Bounds from closed walks for the mass-imbalanced Hubbard model on the hyperhoneycomb lattice at n = 1

Spin-½ electrons move on an infinite three-dimensional lattice with sites A, B, C and D in each cell. Each cell's bonds, with the far end's cell offset in brackets, are of two types:
  α (zigzag chains): A–B, C–D, B–A(1,0,0), D–C(0,1,0)
  β (between chains): B–C, D–A(0,0,1)
Each site has three bonds.

  H = Σ_bonds [−t↑ T↑_ij − t↓ T↓_ij] + Σ_sites U d_i,

with T↑_ij = c†_i↑ c_j↑ + h.c., T↓_ij = c†_i↓ c_j↓ + h.c., n_i = n_i↑ + n_i↓ and d_i = n_i↑ n_i↓. Here t↑ = 1, t↓ = 0.5 and U = 3. There is n = 1 electron per site, with any magnetization, and e is the ground-state energy per site. What do closed walks prove about e and ⟨d⟩?

Bounds are rounded outwards (lower ones down, upper ones up), and a tiny safety margin can shift even round values. Gaps come from the printed bounds, as does the percentage after “at least”, which is rounded down.

The Langer–Mattis bound. The lattice is bipartite, with A and C on one side and B and D on the other, so averaging over particle–hole conjugation makes every ⟨n_iσ⟩ = ½. Then b_iσ = (2n_i,−σ − 1)c_iσ has {b, b†} = 1 and ⟨{c, b†}⟩ = 0, so c and b obey Pauli's principle as two orbitals would. Since d = (c†b + b†c)/4 + n_σ/2, H is quadratic in them apart from U/4 per site, and a level ε of the spin-up hopping matrix gives the block [[ε, 0.5], [0.5, 0]] for spin up and 0.5 times that for spin down, with U shared in the ratio of the hoppings. Filling the negative levels gives
  e ≥ 0.75 − avg √(0.5625ε² + 0.5625),
where avg is the mean over that matrix's spectrum. The Fermi sea of the mean hopping in a staggered magnetic field ±Δ has ⟨d_i⟩ = ¼ − m_i², m_i being its staggered shift of ⟨n_i↑⟩. With |U|m² ≥ 2Δm − Δ²/|U|,
  e ≤ 0.75 + Δ²/3 − avg √(0.5625ε² + Δ²).

At wave vector k the levels solve ε⁴ − (6 + 2 cos k₁ + 2 cos k₂)ε² + 5 + 4 cos k₁ + 4 cos k₂ − 2 cos k₃ + 2 cos(k₁ + k₂) − 2 cos(k₁ − k₃) + 2 cos(k₁ − k₂) − 2 cos(k₂ − k₃) − 2 cos(k₁ + k₂ − k₃) = 0. Let w count the walks of j steps to each site. Then Σw², averaged over the start, is M_2j = avg ε^2j.
  From A (and likewise B, C and D), by j:
    1: 1 on B(−1,0,0), D(0,0,−1), B. Σw² = 3.
    2: 3 on A; 1 on A(−1,0,0), C(−1,0,0), C(0,0,−1), C, C(0,1,−1), A(1,0,0). Σw² = 15.
    3: 5 on B(−1,0,0), D(0,0,−1), B; 1 on B(−2,0,0), D(−1,−1,0), D(−1,0,−1), D(−1,0,0), D(0,−1,−1), D(0,−1,0), B(0,0,−1), D, B(0,1,−1), D(0,1,−1), D(1,0,−1), B(1,0,0). Σw² = 87.
    4: 15 on A; 7 on 6 sites; 1 on 24 sites. Σw² = 543.
    5: 29 on 3 sites; 9 on 12 sites; 2 on 10 sites; 1 on 28 sites. Σw² = 3563.
    6: 87 on A; 47 on 6 sites; 13 on A(0,−1,0), A(0,1,0); 12 on 16 sites; 11 on 6 sites; 3 on 4 sites; 2 on 12 sites; 1 on 40 sites. Σw² = 24315.
So M_2 = 3, M_4 = 15, M_6 = 87, M_8 = 543, M_10 = 3563 and M_12 = 24315.

In x = ε², the square root has negative even derivatives and positive odd ones. So Gauss's quadrature overestimates its mean, and Radau's, with an extra node at x = 0, underestimates it.
  One Gauss node, at M_2: e ≥ 0.75 − √(0.5625 × 3 + 0.5625) ≥ −0.7500.
  One Radau node, at M_4/M_2 = 5 with weight M_2²/M_4 = 0.6, and Δ = 1.1: 0.75 + 121/300 − (0.4) × 1.1 − (0.6)√(0.5625 × 5 + 1.21) gives e ≤ −0.4900.
More nodes are zeros of the orthogonal polynomials P_(j+1) = εP_j − a_j P_(j−1), with a_j = 3, 2, 2, 2, 17/6, 197/102. Each sum is of weight × square root, and its bound is certified from unrounded values.
  Gauss, to M_6: x² − 7x + 6 = 0 at 1.00000 and 6.00000; 0.60000 × 1.06066 + 0.40000 × 1.98431 ≈ 1.43012, so e ≥ −0.6802.
  Radau, to M_8, Δ = 1.04: x² − 9x + 16 = 0 at 2.43845 and 6.56155; 0.25000 × 1.04000 + 0.46595 × 1.56628 + 0.28405 × 2.18460 ≈ 1.61034, so e ≤ −0.4998.
  Gauss, to M_10: 6x³ − 71x² + 215x − 102 = 0 at 0.58010, 4.09251 and 7.16072; 0.45625 × 0.94277 + 0.37753 × 1.69249 + 0.16622 × 2.14252 ≈ 1.42523, so e ≥ −0.6753.
  Radau, to M_12, Δ = 1.03: 51x³ − 702x² + 2714x − 2443 = 0 at 1.29057, 4.90138 and 7.57276; 0.16128 × 1.03000 + 0.38390 × 1.33673 + 0.35176 × 1.95395 + 0.10306 × 2.30664 ≈ 1.60433, so e ≤ −0.5006.
Walks of 16 steps give −0.6746 ≤ e ≤ −0.5007, and of 24 steps give −0.6745 ≤ e ≤ −0.5007, and of 32 steps give −0.6744 ≤ e ≤ −0.5007, in <0.1 s. By Radau's rule the lower formula is at most −0.6743.

Anderson's bound instead spreads one cell of H − μN over equivalent terms of an operator h on the sites B001 C100 D100 A101 B101 C110, numbered from 1, and takes its lowest level over all particle numbers. Sites are named by position, so B100 is site B of cell (1,0,0). The best weights, at μ = 1.49, round to
  h = −2(T↓_14 + T↓_23 + T↓_36 + T↓_45)/4 − T↓_34 − 4(T↑_14 + T↑_23 + T↑_36 + T↑_45)/4 − 2 T↑_34 + 0.72(d_1 + d_2 + d_5 + d_6)/4 + 11.28(d_3 + d_4)/2 − 0.33(n_1 + n_2 + n_5 + n_6)/4 − 5.63(n_3 + n_4)/2.
With 0, 1, 2, … electrons the lowest levels are about 0.00, −5.21, −7.66, −8.40, −8.77, −8.808, −8.850, −8.79, −8.74, −8.36, −7.60, −5.14, 0.08. The proved minimum gives e ≥ [−8.8505 + 1.49 × 4]/4 ≥ −0.7227.
Below, U varies, and the best bounds' gap is relative to |upper bound|.
U | Langer–Mattis | cluster | upper bound | gap
0.75 | −0.9909 | −1.1229 | −0.9649 | 2.7%
1.5 | −0.8619 | −0.9691 | −0.7796 | 11%
3 | −0.6744 | −0.7227 | −0.5007 | 35%
6 | −0.4543 | −0.4219 | −0.2725 | 55%
12 | −0.2626 | −0.2076 | −0.1394 | 49%
The cluster is better at U = 6 and 12. At large U the two formulas tend to −3.375/|U| and −1.6875/|U|.

At U = 3, a Hartree–Fock state (local spins up to 0.36, hardly any net spin, densities that differ by up to 0.14 on equivalent sites) improves the upper bound to −0.5121, so at least 6% of the gap between the two 32-step bounds lies on the upper side. Thus −0.6744 ≤ e ≤ −0.5121. The lower bound comes from walks of 32 steps, by a separate certificate that is not shown. Since e is concave in U with slope ⟨d⟩, the chord to U = 12 gives ⟨d⟩ ≥ (−0.2076 + 0.5121)/9 ≥ 0.033, and that to U = 0.75 gives ⟨d⟩ ≤ (−0.5121 + 0.9909)/2.25 ≤ 0.213. Uncertified, the lower formula's slope is 0.102, and the best trial state has 0.125.